Stark shift of methyl vinyl ether at 150 kV/cm

Treat methyl vinyl ether (SMILES C=COC), with the dihedral C–C–O–C near 0°, as a rigid rotor with principal axes a, b and c, ignoring nuclear spin and any torsion or inversion (whose tunnelling can average away a component of a real dipole). Its calculated dipole (B3LYP/def2-SVPD) is 0.41 D along the a axis and 0.88 D along the b axis. With no angular momentum about the field, a state is a function of the field's direction n = (x, y, z) in the frame (a, b, c). In GHz, with its rounded rotational constants, a coupling of 0.5034 per D·kV/cm and L = −i n×∇ on the unit sphere,

H = 18.6 L_x² + 6.27 L_y² + 4.83 L_z² − 31x − 66.5y.

Bound its lowest eigenvalue E, and how well 150 kV/cm orients the dipole. All claims are about this model, not about experiment.

Bounds, including derived ones and any figure marked "at least", are rounded outwards (lower ones down, upper ones up), and the field term's minimum is rounded down. Gaps and percentages come from the printed bounds.

The field term alone gives E ≥ −73.3707. To use the kinetic energy, take Barta's bound E ≥ min Hψ/ψ with ψ = exp(k·n). The linear part of this local energy is (11.1k_x − 31)x + (23.43k_y − 66.5)y, when k_z = 0, and the rest is −18.6(n×k)_x² − 6.27(n×k)_y² − 4.83(n×k)_z². Cancelling the linear part, with k ≈ (2.79, 2.84, 0), proves E ≥ −199, worse than before. The better choice k = (0.8, 1.16, 0) has

Hψ/ψ ≈ −22.12x − 39.321y − 6.499x² + 8.964xy − 3.091y² − 29.041z².

Add 29.05(x² + y² + z² − 1), which is zero, and complete the squares:

22.55(x + 0.1988y − 0.4904)² + 25.07(y − 0.6966)² + 0.00904z² − 46.639.

Done in exact fractions, this gives E ≥ −46.64.

From above, k = (1, 1.6, 0) has |⟨n⟩| = coth 2|k| − 1/(2|k|) = 0.736056, with |k| = 1.88680, and energy (0.736056/1.88680)(5.55·1² + 11.715·1.6² − 31·1 − 66.5·1.6). Hence E ≤ −39.73.

For a convergent ladder, keep the spherical harmonics up to J, and within the rest replace the field term by its minimum, about −73.3707. That lowers H and leaves only shell J + 1 coupled; higher shells lie above 4.83(J + 2)(J + 3) − 73.3707. At J = 0 the coupled levels solve E = −31²/[3(−62.27 − E)] − 66.5²/[3(−49.94 − E)], the rest of shell 1 lies at −48.50, and the bound is the least of all these.

J | lower | Ritz (upper) | gap/|E| | time
0 | −77 | 0 | 191% | 5 ms
1 | −56 | −33 | 57% | 7 ms
2 | −41.8 | −39.5 | 5.7% | 6 ms
3 | −40.353 | −40.259 | 0.23% | 7 ms
4 | −40.3109 | −40.3080 | 0.0072% | 7 ms
5 | −40.309927 | −40.309875 | 0.00013% | 10 ms
6 | −40.309914 | −40.309913 | 2.5×10⁻⁶% | 10 ms

So the exponentials miss E by 16% from below and 1.4% from above, and the ladder passes them at J = 2 and J = 3. Second-order perturbation theory, −(31²/11.1 + 66.5²/23.43)/3 = −91.8, is too low by at least 51. Harmonic libration about the field, with quanta 26.62 and 49.06, gives half their sum less 73.3707, or −35.53, too high by at least 4.7. Taken alone, the dipole along a gives [−15.372, −15.371] and the dipole along b gives [−33.727, −33.726]; their sum is too low by at least 8.7.

E is concave in the field, and its slope against the relative field is −√(31² + 66.5²)⟨cos⟩, for the angle between dipole and field. At 148.5 and 151.5 kV/cm it is at least −39.7691 and −40.8518, against at most −40.3099 midway. So (−39.7691 + 40.3099)/0.01 ≤ √(31² + 66.5²)⟨cos⟩ ≤ (−40.3099 + 40.8518)/0.01, and for methyl vinyl ether ⟨cos⟩ lies in [0.7370, 0.7386]. The last Ritz state has ⟨n⟩ = (0.399, 0.628, 0), uncertified, for a dipole along (0.423, 0.906, 0). The next eigenvalue of this H, 11.1 above E without a field, lies in [−13.55524, −13.55521] by the last row's matrices, which is 26.7546 to 26.7548 above it.

Gaps and ratios use the printed bounds unless stated. Intermediate decimals and uncertified values are each rounded from full precision. The comparisons with E use the table's best bounds, which are tighter than the worked exponentials'.